Five particles on a line with contact forces, of masses 1, 1, 1, 1 and 1

In the 1D continuum (ħ = 1), five particles with masses 1, 1, 1, 1 and 1 have
H = p₁²/2 + p₂²/2 + p₃²/2 + p₄²/2 + p₅²/2 − δ(x₁₂) − δ(x₁₃) − δ(x₁₄) − 6δ(x₁₅) − δ(x₂₃) − δ(x₂₄) − 6δ(x₂₅) − δ(x₃₄).
E is the bottom of the spectrum at zero total momentum, with no exchange symmetry imposed. Here xᵢⱼ = xᵢ − xⱼ.

Final and intermediate bounds are rounded outwards (lower ones down, upper ones up). Percentage gaps come from the printed bounds.

1. Pairs. If the momentum k is conjugate to a separation x, the lowest level of ak² − gδ(x) is −g²/(4a). A sum of such terms is at least the sum of their minima, and repulsions can be dropped. If each particle splits its kinetic energy equally among its attractive pairs, they get a = 1/4, 7/24, 7/24, 3/8, 7/24, 7/24, 3/8, 1/3, and E ≥ −(1/(1/4) + 4/(7/24) + 2·36/(3/8) + 1/(1/3))/4 = −1489/28 ≥ −53.18.

2. Local energy. The kinks of ψ = exp(−(1/2)(|x₁₂| + |x₁₃| + |x₁₄| + 6|x₁₅| + |x₂₃| + |x₂₄| + 6|x₂₅| + |x₃₄|)) cancel every δ. With the particles in a given order, ψ decays along each gap at a rate that sums the coefficients across it. Let Q = Σ (change of rate at a particle)²/(its mass). With rates in units of 1/2, Hψ/ψ = −(1/8)Q. Up to symmetry, with relative multiplicities marked ×, the orders are
12345 (×2): rates 9, 16, 15, 12; Q = 9² + 7² + 1² + 3² + 12² = 284
12354 (×2): rates 9, 16, 15, 3; Q = 9² + 7² + 1² + 12² + 3² = 284
12534 (×2): rates 9, 16, 4, 3; Q = 9² + 7² + 12² + 1² + 3² = 284
13245 (×2): rates 9, 10, 15, 12; Q = 9² + 1² + 5² + 3² + 12² = 260
13254 (×2): rates 9, 10, 15, 3; Q = 9² + 1² + 5² + 12² + 3² = 260
13425 (×2): rates 9, 10, 9, 12; Q = 9² + 1² + 1² + 3² + 12² = 236
13452 (×2): rates 9, 10, 9, 9; Q = 9² + 1² + 1² + 9² = 164
13524 (×2): rates 9, 10, 10, 3; Q = 9² + 1² + 7² + 3² = 140
13542: rates 9, 10, 10, 9; Q = 9² + 1² + 1² + 9² = 164
15234 (×2): rates 9, 9, 4, 3; Q = 9² + 5² + 1² + 3² = 116
15324 (×2): rates 9, 9, 10, 3; Q = 9² + 1² + 7² + 3² = 140
31245 (×2): rates 3, 10, 15, 12; Q = 3² + 7² + 5² + 3² + 12² = 236
31254 (×2): rates 3, 10, 15, 3; Q = 3² + 7² + 5² + 12² + 3² = 236
31425 (×2): rates 3, 10, 9, 12; Q = 3² + 7² + 1² + 3² + 12² = 212
31524: rates 3, 10, 10, 3; Q = 3² + 7² + 7² + 3² = 116
34125 (×2): rates 3, 4, 9, 12; Q = 3² + 1² + 5² + 3² + 12² = 188
By Barta's inequality a worst order, 12345, gives E ≥ −(1/8)·284 = −35.5.

3. The same ψ as a trial state. An order's weight is its relative multiplicity (1 unless marked) over the product of its rates:
Σ weights = 2/25920 + 2/6480 + 2/1728 + 2/16200 + 2/4050 + 2/9720 + 2/7290 + 2/2700 + 1/8100 + 2/972 + 2/2430 + 2/5400 + 2/1350 + 2/3240 + 1/900 + 2/1296 = 839/72900 ≤ 0.011509,
Σ weights·Q = 568/25920 + 568/6480 + 568/1728 + 520/16200 + 520/4050 + 472/9720 + 328/7290 + 280/2700 + 164/8100 + 232/972 + 280/2430 + 472/5400 + 472/1350 + 424/3240 + 116/900 + 376/1296 ≥ 2.1570,
so E ≤ −(1/8)·2.1570/0.011509 ≤ −23.42.

Result: −35.5 ≤ E ≤ −23.42. Relative to the trial state's total binding, 23.42, the gaps are 127% (equal shares) and 51.6% (local energy). Orders equivalent to 12345 hold 0.67% of ψ², and those equivalent to 15234, with the largest weight, hold 17.9%.

The same argument bounds each pair of fragments. Their largest Q add up to one of these values, each shown for one split:
2345 and 1: 8² + 2² + 6² = 104
1245 and 3: 8² + 6² + 2² + 12² = 248
1234 and 5: 3² + 1² + 1² + 3² = 20
345 and 12: 1² + 1² + 1² + 1² = 4
245 and 13: 7² + 1² + 6² + 1² + 1² = 88
234 and 15: 2² + 2² + 6² + 6² = 80
125 and 34: 7² + 5² + 12² + 1² + 1² = 220
124 and 35: 2² + 2² = 8
So the break-up threshold is at least −(1/8)·248 = −31, which is too low for −23.42 to prove binding.

Second case. Five particles with masses 1, 1, 1, 1 and 1 have
H = p₁²/2 + p₂²/2 + p₃²/2 + p₄²/2 + p₅²/2 − 2δ(x₁₃) − 2δ(x₁₄) − 4δ(x₁₅) − 2δ(x₂₃) − 2δ(x₂₄) − 4δ(x₂₅) − 2δ(x₃₄) − 3δ(x₃₅) − 3δ(x₄₅).

1. Pairs. If each particle splits its kinetic energy equally among its attractive pairs, they get a = 7/24, 7/24, 7/24, 7/24, 7/24, 7/24, 1/4, 1/4, 1/4, and E ≥ −(4·4/(7/24) + 2·16/(7/24) + 4/(1/4) + 2·9/(1/4))/4 = −442/7 ≥ −63.15.

2. Local energy. The kinks of ψ = exp(−(1/2)(2|x₁₃| + 2|x₁₄| + 4|x₁₅| + 2|x₂₃| + 2|x₂₄| + 4|x₂₅| + 2|x₃₄| + 3|x₃₅| + 3|x₄₅|)) cancel every δ. With rates in units of 1/2, Hψ/ψ = −(1/8)Q. Up to symmetry, with relative multiplicities marked ×, the orders are
12345 (×2): rates 8, 16, 17, 14; Q = 8² + 8² + 1² + 3² + 14² = 334
12354 (×2): rates 8, 16, 17, 9; Q = 8² + 8² + 1² + 8² + 9² = 274
12534 (×2): rates 8, 16, 14, 9; Q = 8² + 8² + 2² + 5² + 9² = 238
13245 (×2): rates 8, 13, 17, 14; Q = 8² + 5² + 4² + 3² + 14² = 310
13254 (×2): rates 8, 13, 17, 9; Q = 8² + 5² + 4² + 8² + 9² = 250
13425 (×2): rates 8, 13, 14, 14; Q = 8² + 5² + 1² + 14² = 286
13452 (×2): rates 8, 13, 14, 8; Q = 8² + 5² + 1² + 6² + 8² = 190
13524 (×2): rates 8, 13, 13, 9; Q = 8² + 5² + 4² + 9² = 186
13542: rates 8, 13, 13, 8; Q = 8² + 5² + 5² + 8² = 178
15234 (×2): rates 8, 14, 14, 9; Q = 8² + 6² + 5² + 9² = 206
15324 (×2): rates 8, 14, 13, 9; Q = 8² + 6² + 1² + 4² + 9² = 198
31245 (×2): rates 9, 13, 17, 14; Q = 9² + 4² + 4² + 3² + 14² = 318
31254 (×2): rates 9, 13, 17, 9; Q = 9² + 4² + 4² + 8² + 9² = 258
31425 (×2): rates 9, 13, 14, 14; Q = 9² + 4² + 1² + 14² = 294
31524: rates 9, 13, 13, 9; Q = 9² + 4² + 4² + 9² = 194
34125 (×2): rates 9, 14, 14, 14; Q = 9² + 5² + 14² = 302
By Barta's inequality the worst order, 12345, gives E ≥ −(1/8)·334 = −41.75.

3. The same ψ as a trial state.
Σ weights = 2/30464 + 2/19584 + 2/16128 + 2/24752 + 2/15912 + 2/20384 + 2/11648 + 2/12168 + 1/10816 + 2/14112 + 2/13104 + 2/27846 + 2/17901 + 2/22932 + 1/13689 + 2/24696 ≤ 0.0017441,
Σ weights·Q = 668/30464 + 548/19584 + 476/16128 + 620/24752 + 500/15912 + 572/20384 + 380/11648 + 372/12168 + 178/10816 + 412/14112 + 396/13104 + 636/27846 + 516/17901 + 588/22932 + 194/13689 + 604/24696 ≥ 0.41895,
so E ≤ −(1/8)·0.41895/0.0017441 ≤ −30.02.

Result: −41.75 ≤ E ≤ −30.02. Relative to the trial state's total binding, 30.02, the gaps are 110% (equal shares) and 39.1% (local energy). Orders equivalent to 12345 hold 3.8% of ψ², and those equivalent to 13452, with the largest weight, hold 9.8%.

The same argument bounds each pair of fragments. Their largest Q add up to one of these values, each shown for one split:
2345 and 1: 8² + 3² + 1² + 10² = 174
1245 and 3: 6² + 6² + 1² + 11² = 194
1234 and 5: 4² + 4² + 2² + 6² = 72
345 and 12: 5² + 1² + 6² = 62
245 and 13: 6² + 1² + 7² + 2² + 2² = 94
234 and 15: 4² + 4² + 4² + 4² = 64
125 and 34: 4² + 4² + 8² + 2² + 2² = 104
124 and 35: 2² + 2² + 4² + 3² + 3² = 42
So the break-up threshold is at least −(1/8)·194 = −24.25, and the cluster is bound by at least 5.77.

Third case. Five particles with masses 1, 1, 1, 1 and 1 have
H = p₁²/2 + p₂²/2 + p₃²/2 + p₄²/2 + p₅²/2 + δ(x₁₂) − δ(x₁₃) − δ(x₁₄) − 2δ(x₁₅) − δ(x₂₃) − δ(x₂₄) − 2δ(x₂₅) − 4δ(x₃₄) − 6δ(x₃₅) − 6δ(x₄₅).

1. Pairs. If each particle splits its kinetic energy equally among its attractive pairs, they get a = 7/24, 7/24, 7/24, 7/24, 7/24, 7/24, 1/4, 1/4, 1/4, and E ≥ −(4/(7/24) + 2·4/(7/24) + 16/(1/4) + 2·36/(1/4))/4 = −688/7 ≥ −98.29.

2. Local energy. The kinks of ψ = exp(−(1/2)(−|x₁₂| + |x₁₃| + |x₁₄| + 2|x₁₅| + |x₂₃| + |x₂₄| + 2|x₂₅| + 4|x₃₄| + 6|x₃₅| + 6|x₄₅|)) cancel every δ. With rates in units of 1/2, Hψ/ψ = −(1/8)Q. Up to symmetry, with relative multiplicities marked ×, the orders are
12345 (×2): rates 3, 8, 16, 16; Q = 3² + 5² + 8² + 16² = 354
12354 (×2): rates 3, 8, 16, 12; Q = 3² + 5² + 8² + 4² + 12² = 258
12534 (×2): rates 3, 8, 16, 12; Q = 3² + 5² + 8² + 4² + 12² = 258
13245 (×2): rates 3, 13, 16, 16; Q = 3² + 10² + 3² + 16² = 374
13254 (×2): rates 3, 13, 16, 12; Q = 3² + 10² + 3² + 4² + 12² = 278
13425 (×2): rates 3, 13, 15, 16; Q = 3² + 10² + 2² + 1² + 16² = 370
13452 (×2): rates 3, 13, 15, 3; Q = 3² + 10² + 2² + 12² + 3² = 266
13524 (×2): rates 3, 13, 13, 12; Q = 3² + 10² + 1² + 12² = 254
13542: rates 3, 13, 13, 3; Q = 3² + 10² + 10² + 3² = 218
15234 (×2): rates 3, 15, 16, 12; Q = 3² + 12² + 1² + 4² + 12² = 314
15324 (×2): rates 3, 15, 13, 12; Q = 3² + 12² + 2² + 1² + 12² = 302
31245 (×2): rates 12, 13, 16, 16; Q = 12² + 1² + 3² + 16² = 410
31254 (×2): rates 12, 13, 16, 12; Q = 12² + 1² + 3² + 4² + 12² = 314
31425 (×2): rates 12, 13, 15, 16; Q = 12² + 1² + 2² + 1² + 16² = 406
31524: rates 12, 13, 13, 12; Q = 12² + 1² + 1² + 12² = 290
34125 (×2): rates 12, 16, 15, 16; Q = 12² + 4² + 1² + 1² + 16² = 418
By Barta's inequality the worst order, 34125, gives E ≥ −(1/8)·418 = −52.25.

3. The same ψ as a trial state.
Σ weights = 2/6144 + 2/4608 + 2/4608 + 2/9984 + 2/7488 + 2/9360 + 2/1755 + 2/6084 + 1/1521 + 2/8640 + 2/7020 + 2/39936 + 2/29952 + 2/37440 + 1/24336 + 2/46080 ≤ 0.0047717,
Σ weights·Q = 708/6144 + 516/4608 + 516/4608 + 748/9984 + 556/7488 + 740/9360 + 532/1755 + 508/6084 + 218/1521 + 628/8640 + 604/7020 + 820/39936 + 628/29952 + 812/37440 + 290/24336 + 836/46080 ≥ 1.3493,
so E ≤ −(1/8)·1.3493/0.0047717 ≤ −35.34.

Result: −52.25 ≤ E ≤ −35.34. Relative to the trial state's total binding, 35.34, the gaps are 178% (equal shares) and 47.8% (local energy). Orders equivalent to 34125 hold 0.91% of ψ², and those equivalent to 13452, with the largest weight, hold 23.9%.

The same argument bounds each pair of fragments. Their largest Q (0 for one without attraction) add up to one of these values, each shown for one split:
2345 and 1: 11² + 3² + 14² = 326
1245 and 3: 8² + 2² + 10² = 168
1234 and 5: 6² + 1² + 1² + 6² = 74
345 and 12: 10² + 2² + 12² = 248
245 and 13: 7² + 1² + 8² + 1² + 1² = 116
234 and 15: 5² + 5² + 2² + 2² = 58
124 and 35: 2² + 2² + 6² + 6² = 80
So the break-up threshold is at least −(1/8)·326 = −40.75, which is too low for −35.34 to prove binding.